Local energies for Rydberg atoms with blockade on a tree of five sites

The bonds ⟨ij⟩ are 1–2, 2–3, 2–4, 4–5. Each atom is 0 or 1 (excited, at energy δ), and bonded atoms are never both excited. Each allowed flip has amplitude −g. Enclose the lowest eigenvalue E₀ for
  (a) g = 1; δ = −3 on sites 4, 5 and 0 elsewhere
  (b) g = 1; δ = 0
  (c) g = 1; δ = −1

Bounds are rounded outwards (lower ones down, upper ones up). Percentages come from the rounded numbers as printed.

(a) No off-diagonal element is positive, so by Perron–Frobenius some ground state is nonnegative and has every symmetry. Up to the site permutation (1 3), the amplitudes (with their weights) are ψ₁ on 00000 (1), ψ₂ on 10000 (2), ψ₃ on 01000 (1), ψ₄ on 00010 (1), ψ₅ on 00001 (1), ψ₆ on 10100 (1), ψ₇ on 10010 (2), ψ₈ on 10001 (2), ψ₉ on 01001 (1), ψ₁₀ on 10110 (1), ψ₁₁ on 10101 (1). The weight w counts the configurations that share an amplitude. H is symmetric for the squared norm Σ wψ², and ⟨H⟩ = Σ wψ(Hψ)/Σ wψ². On the amplitudes, H acts as
  (Hψ)₁ = −2ψ₂ − ψ₃ − ψ₄ − ψ₅
  (Hψ)₂ = −ψ₁ − ψ₆ − ψ₇ − ψ₈
  (Hψ)₃ = −ψ₁ − ψ₉
  (Hψ)₄ = −ψ₁ − 3ψ₄ − 2ψ₇
  (Hψ)₅ = −ψ₁ − 3ψ₅ − 2ψ₈ − ψ₉
  (Hψ)₆ = −2ψ₂ − ψ₁₀ − ψ₁₁
  (Hψ)₇ = −ψ₂ − ψ₄ − 3ψ₇ − ψ₁₀
  (Hψ)₈ = −ψ₂ − ψ₅ − 3ψ₈ − ψ₁₁
  (Hψ)₉ = −ψ₃ − ψ₅ − 3ψ₉
  (Hψ)₁₀ = −ψ₆ − 2ψ₇ − 3ψ₁₀
  (Hψ)₁₁ = −ψ₆ − 2ψ₈ − 3ψ₁₁
The row sums are −5, −4, −2, −6, −7, −4, −6, −6, −5, −6, −6, so E₀ ≥ −7 (Gershgorin).

For any positive ψ, the lowest level is a weighted average of the entry-by-entry ratios Hψ/ψ, as the overlap of ψ with that nonnegative ground state shows. So the least ratio is a lower bound (Barta), while ⟨H⟩ is an upper bound. ψ = (4, 3, 2, 5, 6, 3, 5, 5, 3, 5, 5) gives Hψ = (−19, −17, −7, −29, −35, −16, −28, −29, −17, −28, −28), with ratios of about −4.75, −5.67, −3.5, −5.8, −5.83, −5.33, −5.6, −5.8, −5.67, −5.6, −5.6. The least gives E₀ ≥ −35/6 ≥ −5.8334, and ⟨H⟩ = (−76 − 102 − 14 − 145 − 210 − 48 − 280 − 290 − 51 − 140 − 140)/(16 + 18 + 4 + 25 + 36 + 9 + 50 + 50 + 9 + 25 + 25) = −1496/267 ≤ −5.6029.

ψ = (10, 9, 4, 15, 20, 9, 15, 17, 9, 15, 16) gives Hψ = (−57, −51, −19, −85, −113, −49, −84, −96, −51, −84, −91), with ratios of about −5.7, −5.67, −4.75, −5.67, −5.65, −5.44, −5.6, −5.65, −5.67, −5.6, −5.69. The least gives E₀ ≥ −57/10 = −5.7, and ⟨H⟩ = (−570 − 918 − 76 − 1275 − 2260 − 441 − 2520 − 3264 − 459 − 1260 − 1456)/(100 + 162 + 16 + 225 + 400 + 81 + 450 + 578 + 81 + 225 + 256) = −1611/286 ≤ −5.6328.

Hence −5.7 ≤ E₀ ≤ −5.6328, a gap of 2.6% of the trial energy's depth below the best unsymmetrized configuration (at −3). Numerically (uncertified) E₀ ≈ −5.6346, so the lower bound has 97% of the slack.

(b) Now
  (Hψ)₁ = −2ψ₂ − ψ₃ − ψ₄ − ψ₅
  (Hψ)₂ = −ψ₁ − ψ₆ − ψ₇ − ψ₈
  (Hψ)₃ = −ψ₁ − ψ₉
  (Hψ)₄ = −ψ₁ − 2ψ₇
  (Hψ)₅ = −ψ₁ − 2ψ₈ − ψ₉
  (Hψ)₆ = −2ψ₂ − ψ₁₀ − ψ₁₁
  (Hψ)₇ = −ψ₂ − ψ₄ − ψ₁₀
  (Hψ)₈ = −ψ₂ − ψ₅ − ψ₁₁
  (Hψ)₉ = −ψ₃ − ψ₅
  (Hψ)₁₀ = −ψ₆ − 2ψ₇
  (Hψ)₁₁ = −ψ₆ − 2ψ₈
The row sums are −5, −4, −2, −3, −4, −4, −3, −3, −2, −3, −3, so E₀ ≥ −5.

ψ = (5, 4, 2, 3, 4, 4, 3, 3, 2, 3, 3) gives Hψ = (−17, −15, −7, −11, −13, −14, −10, −11, −6, −10, −10), with ratios of about −3.4, −3.75, −3.5, −3.67, −3.25, −3.5, −3.33, −3.67, −3, −3.33, −3.33. The least gives E₀ ≥ −15/4 = −3.75, and ⟨H⟩ = (−85 − 120 − 14 − 33 − 52 − 56 − 60 − 66 − 12 − 30 − 30)/(25 + 32 + 4 + 9 + 16 + 16 + 18 + 18 + 4 + 9 + 9) = −3.4875.

ψ = (19, 17, 7, 12, 14, 17, 12, 12, 6, 12, 12) gives Hψ = (−67, −60, −25, −43, −49, −58, −41, −43, −21, −41, −41), with ratios of about −3.53, −3.53, −3.57, −3.58, −3.5, −3.41, −3.42, −3.58, −3.5, −3.42, −3.42. The least gives E₀ ≥ −43/12 ≥ −3.5834, and ⟨H⟩ = (−1273 − 2040 − 175 − 516 − 686 − 986 − 984 − 1032 − 126 − 492 − 492)/(361 + 578 + 49 + 144 + 196 + 289 + 288 + 288 + 36 + 144 + 144) = −2934/839 ≤ −3.4970.

Hence −3.5834 ≤ E₀ ≤ −3.4970, a gap of 2.5% of the trial energy's depth below the best unsymmetrized configuration (at 0). Numerically E₀ ≈ −3.4987, so the lower bound has 98% of the slack.

(c) Now
  (Hψ)₁ = −2ψ₂ − ψ₃ − ψ₄ − ψ₅
  (Hψ)₂ = −ψ₁ − ψ₂ − ψ₆ − ψ₇ − ψ₈
  (Hψ)₃ = −ψ₁ − ψ₃ − ψ₉
  (Hψ)₄ = −ψ₁ − ψ₄ − 2ψ₇
  (Hψ)₅ = −ψ₁ − ψ₅ − 2ψ₈ − ψ₉
  (Hψ)₆ = −2ψ₂ − 2ψ₆ − ψ₁₀ − ψ₁₁
  (Hψ)₇ = −ψ₂ − ψ₄ − 2ψ₇ − ψ₁₀
  (Hψ)₈ = −ψ₂ − ψ₅ − 2ψ₈ − ψ₁₁
  (Hψ)₉ = −ψ₃ − ψ₅ − 2ψ₉
  (Hψ)₁₀ = −ψ₆ − 2ψ₇ − 3ψ₁₀
  (Hψ)₁₁ = −ψ₆ − 2ψ₈ − 3ψ₁₁
The row sums are −5, −5, −3, −4, −5, −6, −5, −5, −4, −6, −6, so E₀ ≥ −6.

ψ = (3, 4, 2, 3, 3, 6, 4, 4, 2, 6, 6) gives Hψ = (−16, −21, −7, −14, −16, −32, −21, −21, −9, −32, −32), with ratios of about −5.33, −5.25, −3.5, −4.67, −5.33, −5.33, −5.25, −5.25, −4.5, −5.33, −5.33. The least gives E₀ ≥ −16/3 ≥ −5.3334, and ⟨H⟩ = (−48 − 168 − 14 − 42 − 48 − 192 − 168 − 168 − 18 − 192 − 192)/(9 + 32 + 4 + 9 + 9 + 36 + 32 + 32 + 4 + 36 + 36) = −1250/239 ≤ −5.2301.

ψ = (8, 11, 3, 7, 8, 17, 11, 11, 4, 17, 17) gives Hψ = (−40, −58, −15, −37, −42, −90, −57, −58, −19, −90, −90), with ratios of about −5, −5.27, −5, −5.29, −5.25, −5.29, −5.18, −5.27, −4.75, −5.29, −5.29. The least gives E₀ ≥ −90/17 ≥ −5.2942, and ⟨H⟩ = (−320 − 1276 − 45 − 259 − 336 − 1530 − 1254 − 1276 − 76 − 1530 − 1530)/(64 + 242 + 9 + 49 + 64 + 289 + 242 + 242 + 16 + 289 + 289) = −9432/1795 ≤ −5.2545.

Hence −5.2942 ≤ E₀ ≤ −5.2545, a gap of 1.8% of the trial energy's depth below the best unsymmetrized configuration (at −3). Numerically E₀ ≈ −5.2572, so the lower bound has 93% of the slack.